Sums of squares for the gap of a qutrit chain with a matrix-product ground state

On an infinite chain with the states |0⟩, |1⟩, |2⟩, Ω has amplitudes ⋯A(s₁)A(s₂)⋯, where
A(0) = [[1,0,0], [0,1,0], [0,0,−2]]
A(1) = [[0,0,1], [0,0,0], [0,0,0]]
A(2) = [[0,0,0], [2,0,0], [0,−2,0]]
In H = Σhᵢ, each h = 2P₁ + 3P₂ + 2P₃ + P₄ + 2P₅ + P₆ + 3P₇ acts on 3 adjacent sites. The P's project on the spans of these orthogonal vectors (squared norms in brackets):
P₁: φ₁ = |011⟩ (1); φ₂ = |101⟩ (1); φ₃ = |110⟩ (1); φ₄ = |111⟩ (1); φ₅ = |112⟩ (1); φ₆ = |121⟩ (1); φ₇ = |211⟩ (1); φ₈ = |222⟩ (1)
P₂: φ₉ = 4|000⟩ + |122⟩ + |212⟩ − 8|221⟩ (82)
P₃: φ₁₀ = 2|001⟩ + |010⟩ (5); φ₁₁ = 4|001⟩ − 8|010⟩ − 5|100⟩ (105)
P₄: φ₁₂ = |002⟩ + |020⟩ − 2|200⟩ (6)
P₅: φ₁₃ = |012⟩ − |120⟩ (2); φ₁₄ = |012⟩ + |102⟩ + |120⟩ (3)
P₆: φ₁₅ = |021⟩ − |201⟩ (2); φ₁₆ = |021⟩ + |201⟩ + |210⟩ (3)
P₇: φ₁₇ = |202⟩ − |220⟩ (2); φ₁₈ = |022⟩ + |202⟩ + |220⟩ (3)
Bound the bulk gap Δ.

All bounds are rounded outwards (lower ones down, upper ones up). The percentage width comes from the printed bounds, as does the percentage after “at least”, which is rounded down.

The entries of A(s₁)A(s₂)A(s₃) give the 3-site states that occur in Ω:
(1,1): |000⟩ − 4|122⟩
(1,2): −2|012⟩ + 4|102⟩ − 2|120⟩
(1,3): |001⟩ − 2|010⟩ + 4|100⟩
(2,1): 2|002⟩ + 2|020⟩ + 2|200⟩
(2,2): |000⟩ − 4|212⟩
(2,3): 2|021⟩ + 2|201⟩ − 4|210⟩
(3,1): 8|022⟩ − 4|202⟩ − 4|220⟩
(3,2): −8|002⟩ + 4|020⟩ − 2|200⟩
(3,3): −8|000⟩ − 4|221⟩
They span 9 of 27 dimensions. Products of length 3 span all 3×3 matrices and 4 sites have exactly 9 zero-energy states. So on any longer stretch those differ only by their end indices, and Ω is the infinite chain's only one.

The transfer map E(X) = ΣA(s)XA(s)ᵀ is [[1,0,1], [4,1,0], [0,4,4]] on X₁₁,X₂₂,X₃₃, [[1,0], [−4,−2]] on X₁₂,X₂₃ (likewise transposed) and −2 on X₁₃ (likewise transposed). From (x + 2)⁴(x − 1)²(x − 5)(x² − x + 4) = 0 its top eigenvalue is λ = 5, with left eigenvector L = diag(1, 1, 1) and right R = diag(1, 1, 4). The next in modulus is 2.00e^(±0.42πi), so the correlation length is 1.09.

Upper bound. Superpose, with phases zˣ = e^(ikx), the states in which site x has B in place of A, where B(0) = 2e₃₂, B(1) = −e₁₂, B(2) = 0 in matrix units eᵢⱼ. A term of H feels only the copies with B under it, and each φ with N ≠ 0 contributes:
φ | N = ⟨φ|BAA + zABA + z²AAB⟩ | weight × tr(N†LNR)/‖φ‖²
φ₆ | −2e₁₃ | 32
φ₉ | −4ze₂₁ + (8−16z)e₃₂ | 504/41 − (384/41) cos k
φ₁₀ | −ze₁₂ | 2/5
φ₁₁ | (5−2z)e₁₂ | 58/105 − (8/21) cos k
φ₁₂ | (8−8z)e₃₁ | 64/3 − (64/3) cos k
φ₁₃ | (2−2z)e₁₁ | 8 − 8 cos k
φ₁₄ | (−4+2z)e₁₁ | 40/3 − (32/3) cos k
φ₁₅ | 4e₃₃ | 32
φ₁₆ | −2ze₂₂ + 4e₃₃ | 68/3
The sum 40920/287 − (42832/861) cos k, over λ³tr(LR) = 750, is the energy per site: 0.2564 at k = π. Copies 0,1,2,3 sites apart overlap by 1/6, −1/15, 2/75, −4/375, and the Fourier sum of all overlaps is the squared norm per site, 7/18. So Δ ≤ 0.660. The single mode Σₓe^(ikx)(Oₓ − ⟨O⟩)Ω with O = |0⟩⟨1| and k = π gives 1.72. Optimizing B on 1, 2, 3, 4 sites (18, 54, 162, 486 parameters, 1 s) gives Δ ≤ 0.659, 0.645, 0.625, 0.624 at k = π.

Lower bounds. Let εₘ be the least nonzero level of m consecutive terms with open ends. Terms more than 2 apart commute, so their products are ≥ 0, and ‖h‖ ≤ 3. Squaring the block and adding its translates, as Knabe did, then gives Δ ≥ (mεₘ − 2² × 3)/(m − 2), which no length below makes positive. More flexibly, a semidefinite program makes Σᵢⱼhᵢhⱼ/(m − |i − j|) − γΣhᵢ/m + Y⊗1 − 1⊗Y ≥ 0 on the block, where Y acts on the excited states of m − 1 terms, within each class of strings that they connect. Over all translates Y cancels and only distant products are missing, so H² ≥ γH and Δ ≥ γ.
m | largest matrix | εₘ ≥ | unknowns in Y | γ | seconds
3 | 31 | 0.2887 | 218 | fails (≈ −0.45) | 0.2
4 | 90 | 0.4214 | 2115 | 0.487 | 4
5 | 252 | 0.4411 | – | not run | 0.2

What mattered at m = 4. Each version of that inequality is limited by a worst block state (uncertified), whose products at distance 0, 1, … add up to about the best γ, in units of its energy.
version | % of its energy in the leading parts of h | products by distance | γ
Y = 0 | P₂: 43, P₅: 24, P₇: 18, P₁: 12, the rest: 3 | 2.576, −0.496, −3.512, 0.233 | none
no products beyond distance 2 | P₂: 32, P₄: 24, P₇: 20, P₅: 12, the rest: 12 | 2.2626, −0.3383, −1.8935 | 0.0308
full | P₂: 26, P₅: 18, P₄: 16, P₇: 13, the rest: 27 | 2.116, −0.239, −1.589, 0.199 | 0.487
The best trial state puts 17, 10, 3, 20, 20, 30, <1% of its energy in P₁, P₂, P₃, P₄, P₅, P₆, P₇.

So 0.487 ≤ Δ ≤ 0.624, a width of 22% of the upper bound. The level ε₅ ≤ 0.4412, with 1, 6, 30, 28, 35% of its energy on successive terms, lies at least 9.4% below Δ: the ends put it inside the bulk gap. A ring of 9 sites has gap 0.688 (uncertified), but these bounds are for the infinite chain.